NH₂⁸⁺ as an isosceles triangle with an apex of 120°: a two-sided bound from Temple's inequality, with the next level bounded by Sturmians

An electron moves around these fixed nuclei, with positions (x, y, z) in bohr:
  1: charge 7 at (0, 0, 0)
  2: charge 1 at (0.07, 0.121, 0)
  3: charge 1 at (0.07, −0.121, 0)
E is the ground-state energy. In atomic units, without the constant repulsion between the nuclei, H = −∇²/2 + V, where V is the sum over the nuclei of −(charge)/(distance from the nucleus). Write Δ for ∇².
A variational calculation with many Gaussians gives E ≈ −35.293 (computed). It guides the search, but the proof does not rely on it. The task is to bound E from both sides, without a basis set. Proved bounds are rounded outwards at each step, and the window comes from the printed bounds.

Let E₁ be the next level among states that are even in y and z, as the lowest one is. On these states (H − E)(H − E₁) ≥ 0, as no level lies between. For a trial state with mean ⟨H⟩ < E₁ and variance σ² = ⟨H²⟩ − ⟨H⟩², that gives
  ⟨H⟩ − σ²/(E₁ − ⟨H⟩) ≤ E ≤ ⟨H⟩ (Temple's inequality).
E₁ may be replaced by a proved lower bound that is still above ⟨H⟩, but not by a variational estimate, which is too high. So first bound E₁ from below.

Let T = (k² − ∇²)/2. By the Birman–Schwinger principle, H has as many levels below −k²/2 as −kT⁻¹V has eigenvalues above k. For one nucleus of charge Z, that operator's eigenvalues are Z/n, and its eigenfunctions are the Sturmians of shell n, which are hydrogen-like orbitals that all have the exponent k. Keep the shells n ≤ N on each nucleus, and raise its other eigenvalues to Z/(N + 1). In the inner product ⟨f|T|g⟩, that gives
  −kT⁻¹V ≤ C + F,
where the number C is the sum of Z/(N + 1) over the nuclei, and F is the sum of Z(1/n − 1/(N + 1)) times the projection on each shell that is kept. F has finite rank, so its eigenvalues are those of a small matrix of the Sturmians' overlaps. These are polynomials times exponentials, such as (1 + kR) exp(−kR) for two 1s Sturmians a distance R apart. If C plus F's second largest eigenvalue on these states is at most k, then E₁ ≥ −k²/2. Each step tries one more shell on each group of nuclei, up to N = 3, and keeps the best if it gains enough. Here are the smallest such k, rounded up, as shells are added, where N is listed for the groups of nuclei {1} and {2, 3}:
  N | size of the matrix | C | k | F's two largest eigenvalues | −k²/2, rounded down
  1, 1 | 2 | 4.500 | 4.59 | 4.265, 0.083 | −11
One more step, not shown, raises the bound by less than 5% of its distance from the computed E, so it is not kept. At k = 4.59, the condition was verified in interval arithmetic, which proves E₁ ≥ −11.

Terms that are alike share a coefficient, and are written as sums:
  Σ is over all the nuclei
  Σ_A is over nucleus 1
  Σ_B is over nuclei 2 and 3
  Σ_K is over the pairs (1, 2) and (1, 3), 0.14 apart
  Σ_L is over the pair (2, 3), 0.24 apart
Inside a sum, a is the electron's distance from the first nucleus and b from the second. So |∇a| = 1 and Δa = 2/a, and c = ∇a·∇b is the cosine of the angle between the directions to the two nuclei. Also r² = x² + y² + z².

Now take ψ = P, with P a combination of Slater-like functions, so that Hψ = VP − ΔP/2. The variance is the mean square of Hψ/ψ − ⟨H⟩, the deviation of the local energy. The tables of regions show where that is large, but do not steer the search. Each round scans a fixed list of functions, with exponents and constants sized from the variational calculation, skipping any that are nearly combinations of those in use. Of the candidates that do not raise ⟨H⟩ too far, it keeps the one that gives the least σ². The others shown are sampled afterwards, favouring a low σ² or ⟨H⟩ but leaving out near-ties with the one kept. These rounds are only computed, and the last state is then treated rigorously.

Using the computed E, draw an exponent at random near 0.9√(−2E), and round it. Start with equal orbitals on all the nuclei, P = Σ(exp(−7.8a)).
Then ⟨H⟩ ≈ −32.2 and σ² ≈ 760. Temple's correction is about 760/21 ≈ 36.

Round 1. The variance comes from these regions:
  region | probability | share of σ² | mean deviation there
  within 0.05 of nucleus 1 | 2% | 20% | −70
  within 0.05 of nucleus 2 or 3 | 3% | 60% | 90
  in between | 83% | 20% | −1
  over 0.3 from every nucleus | 12% | under 0.5% | −0.3
Some of the candidates have these Laplacians:
  f = Σ_K(a exp(−7.8b)), Δf = Σ_K((2/a − 15.6a/b + 60.84a − 15.6c) exp(−7.8b)).
  f = Σ_B(a exp(−20a)), Δf = Σ_B((2/a − 80 + 400a) exp(−20a)).
  f = Σ_A(exp(−7.8a)), Δf = Σ_A((60.84 − 15.6/a) exp(−7.8a)).
  f = Σ_K(exp(−7.8a)/(0.5 + b)), Δf = Σ_K((−15.6/(a(0.5 + b)) + 60.84/(0.5 + b) − 2/(b(0.5 + b)²) + 15.6c/(0.5 + b)² + 2/(0.5 + b)³) exp(−7.8a)).
  f = Σ_K((b² − a²) exp(−20b)), Δf = Σ_K((40a²/b − 120b − 400a² + 80ac + 400b²) exp(−20b)).
With the coefficients that minimize σ² for each of the 90 candidates, the results include:
  function | its coefficient | ⟨H⟩ | σ²
  Σ_K(a exp(−7.8b)) | −2.3 | −32.90 | 689
  Σ_B(a exp(−20a)) | 6.2 | −31.86 | 596
  Σ_A(exp(−7.8a)) | 12 | −35.24 | 8.88
  Σ_K(exp(−7.8a)/(0.5 + b)) | 5.0 | −35.05 | 45.4
  Σ_K((b² − a²) exp(−20b)) | 19 | −33.55 | 315
Keep Σ_A(exp(−7.8a)). Rounded, P = Σ(exp(−7.8a)) + 12 Σ_A(exp(−7.8a)).
Then ⟨H⟩ ≈ −35.24 and σ² ≈ 8.9. Temple's correction is about 8.9/24 ≈ 0.37.

Round 2. The variance comes from these regions:
  region | probability | share of σ² | mean deviation there
  within 0.05 of nucleus 1 | 4% | 42% | 4
  within 0.05 of nucleus 2 or 3 | 2% | 15% | 2
  in between | 84% | 37% | −0.5
  over 0.3 from every nucleus | 10% | 6% | 2.2
Some of the candidates have these Laplacians:
  f = Σ_K(exp(−6.24a − 1.56b)), Δf = Σ_K((−12.48/a − 3.12/b + 2.4336(17 + 8c)) exp(−6.24a − 1.56b)).
  f = Σ_B(a³ exp(−7.8a)), Δf = Σ_B((12a − 62.4a² + 60.84a³) exp(−7.8a)).
  f = Σ_K(ab exp(−10a − 10b)), Δf = Σ_K((2a/b + 2b/a − 20a(2 + c) − 20b(2 + c) + 2c + 200ab(1 + c)) exp(−10a − 10b)).
  f = z² exp(−15√(0.03 + r²)), Δf = (2 + 225r²z²/(0.03 + r²) + 15r²z²/((0.03 + r²)√(0.03 + r²)) − 105z²/√(0.03 + r²)) exp(−15√(0.03 + r²)).
  f = Σ_K(b² exp(−7.8a)), Δf = Σ_K((6 − 15.6b²/a + 60.84b² − 31.2bc) exp(−7.8a)).
With the coefficients that minimize σ² for each of the 88 candidates, the results include:
  function | its coefficient | ⟨H⟩ | σ²
  Σ_K(exp(−6.24a − 1.56b)) | 8.2 | −35.247 | 1.84
  Σ_B(a³ exp(−7.8a)) | −4.9 | −35.262 | 8.54
  Σ_K(ab exp(−10a − 10b)) | 71 | −35.250 | 3.40
  z² exp(−15√(0.03 + r²)) | no gain (meaning under about 1%)
  Σ_L(exp(−7.8b)/(0.5 + a) + exp(−7.8a)/(0.5 + b)) | −1.3 | −35.281 | 5.18
  Σ_K(b² exp(−7.8a)) | −3.7 | −35.279 | 7.85
Keep Σ_K(exp(−6.24a − 1.56b)). Rounded, P = Σ(exp(−7.8a)) + 18 Σ_A(exp(−7.8a)) + 8 Σ_K(exp(−6.24a − 1.56b)).
Then ⟨H⟩ ≈ −35.248 and σ² ≈ 1.9. Temple's correction is about 1.9/24 ≈ 0.079.
One more round finds a smaller σ², but it is below the search's preset floor on σ², so that state is not kept, and the search stops.

For the last state kept, integration with interval arithmetic on boxes, with separate bounds at the nuclei and far away, gives −35.2535 ≤ ⟨H⟩ ≤ −35.2419 and σ² ≤ 1.88. Temple's correction is at most 1.88/24.2 ≤ 0.0777, which proves −35.3312 ≤ E ≤ −35.2419, a window of 0.089.